Grand potential of free fermions on the square lattice with axial second neighbours at T = 1/2

The infinite square lattice with axial second neighbours has a site at each integer (r₁,r₂). Bonds join sites that differ by (1,0), (0,1) or (2,0). Spinless fermions hop with the one-particle matrix h, whose elements are −1 on every bond, with site energies 1 measured from the chemical potential. With Boltzmann's constant 1, bound W = 1/2 − T ln 2 − Ω, where Ω is the grand potential per site.

Bounds are rounded outwards (lower ones down, upper ones up), and the gaps between them come from the printed numbers.

Over h's eigenvalues ε, Ω = ⟨ε⟩/2 − T⟨ln 2cosh(ε/2T)⟩. So W is the mean of g(x) = (1/2) ln cosh(√x) over the spectrum of x = h². As a sum of T ln(1 + x/ν²) over Matsubara frequencies ν, g has derivatives of alternating sign. The largest absolute row sum of h is 7, so x ≤ 49.

Summing the squares in a row of hᵏ gives the diagonal of h²ᵏ.
h²: 7×1² = 7; h⁴: 7² + 12×2² + 6×1² = 103; h⁶: 2×18² + 2×15² + 13² + 2×12² + 4×6² + 20×3² + 2×2² + 4×1² = 1891; h⁸: 103² + 4×48² + 2×44² + 2×40² + 4×36² + 2×34² + 2×24² + 2×23² + 8×12² + 4×8² + 8×6² + 18×4² + 2×2² + 4×1² = 38599.

For k = 0, 1, …, the moments mₖ = ⟨xᵏ⟩ begin 1, 7, 103, 1891, 38599, 838417, 18967939, 441611821. The means of (49 − x)xᵏ begin 42, 240, 3156, 54060, 1052934, 22114494.

A Gauss, Radau or Lobatto rule replaces the spectrum by a few weighted nodes with the same moments up to order K, fixing none, one or both ends of x's range as nodes. The others are the roots of a polynomial that is orthogonal under the weight which vanishes at those ends. The rule integrates a Hermite interpolant of g, whose remainder has one sign, so rules with a node at 0 give lower bounds and the others upper bounds.
K = 1: Lobatto gives (6/7) g(0) + (1/7) g(49), so W ≥ 0.450.
   Gauss gives g(7), so W ≤ 0.979.
K = 2: Radau gives (54/103) g(0) + (49/103) g(103/7), so W ≥ 0.747.
   Radau gives (98/101) g(40/7) + (3/101) g(49) ≈ 0.828 + 0.094, so W ≤ 0.922.
K = 3: Lobatto gives 0.4847 g(0) + 0.5091 g(263/20) + (73/11711) g(49) ≈ 0 + 0.7468 + 0.0197, so W ≥ 0.766.
   Gauss, from the roots of 3x² − 65x + 146, gives 0.73125 g((65 − √2473)/6) + 0.26875 g((65 + √2473)/6) ≈ 0.3446 + 0.4945, so W ≤ 0.840.
K = 4: Radau, from the roots of 73x² − 2095x + 11106, gives (220/617) g(0) + 0.4740 g(7.017) + 0.16946 g(21.682) ≈ 0 + 0.4647 + 0.3358, so W ≥ 0.800.
   Radau, from the roots of 347x² − 7005x + 13954, gives 0.69956 g(2.2407) + 0.2991 g(17.95) + (55/41988) g(49) ≈ 0.2982 + 0.5300 + 0.0041, so W ≤ 0.833.
K = 5: Lobatto, from the roots of 13954x² − 380050x + 1854519, gives 0.3380 g(0) + 0.4705 g(6.369) + 0.1912 g(20.87) + 0.0002725 g(49) ≈ 0 + 0.432 + 0.370 + 0.001, so W ≥ 0.803.
   Gauss, from the roots of 440x³ − 15689x² + 133275x − 148998, gives 0.5615 g(1.314) + 0.32333 g(11.082) + 0.11518 g(23.261) ≈ 0.1542 + 0.4263 + 0.2378, so W ≤ 0.819.

Gaps are relative to the last row's midpoint, W ≈ 0.813, and some odd K are skipped.
K | W ≥ | W ≤ | gap/W
6 | 0.8100 | 0.8171 | 0.87%
7 | 0.8107 | 0.8143 | 0.44%
8 | 0.8122 | 0.8140 | 0.22%
10 | 0.81278 | 0.81323 | 0.055%
12 | 0.81291 | 0.81303 | 0.015%
14 | 0.812946 | 0.812977 | 0.0038%
16 | 0.8129547 | 0.8129630 | 0.0010%
18 | 0.8129571 | 0.8129594 | 0.00028%
20 | 0.81295776 | 0.81295840 | 7.9×10⁻⁵%
These rules and 20 exact moments took 0.2 s. The high-temperature series begins 7/4 − 103/24 + 1891/90 − 656183/5040 ≈ −111.7, with growing terms. At K = 8, knowing only x ≤ 98 gives W ≤ 0.8142, and having no ceiling W ≤ 0.8143, which multiply the gap by 1.1 and 1.2.

The derivatives of ½√x tanh(√x/2T) and of √x alternate too. At K = 20, the first gives the energy −0.5569024 ≤ ⟨H − μN⟩ ≤ −0.5568946 per site, hence for the entropy s = (⟨H − μN⟩ − Ω)/T, 0.205257 ≤ s ≤ 0.205275. The second gives −0.6110 ≤ Ω ≤ −0.6019 at T = 0.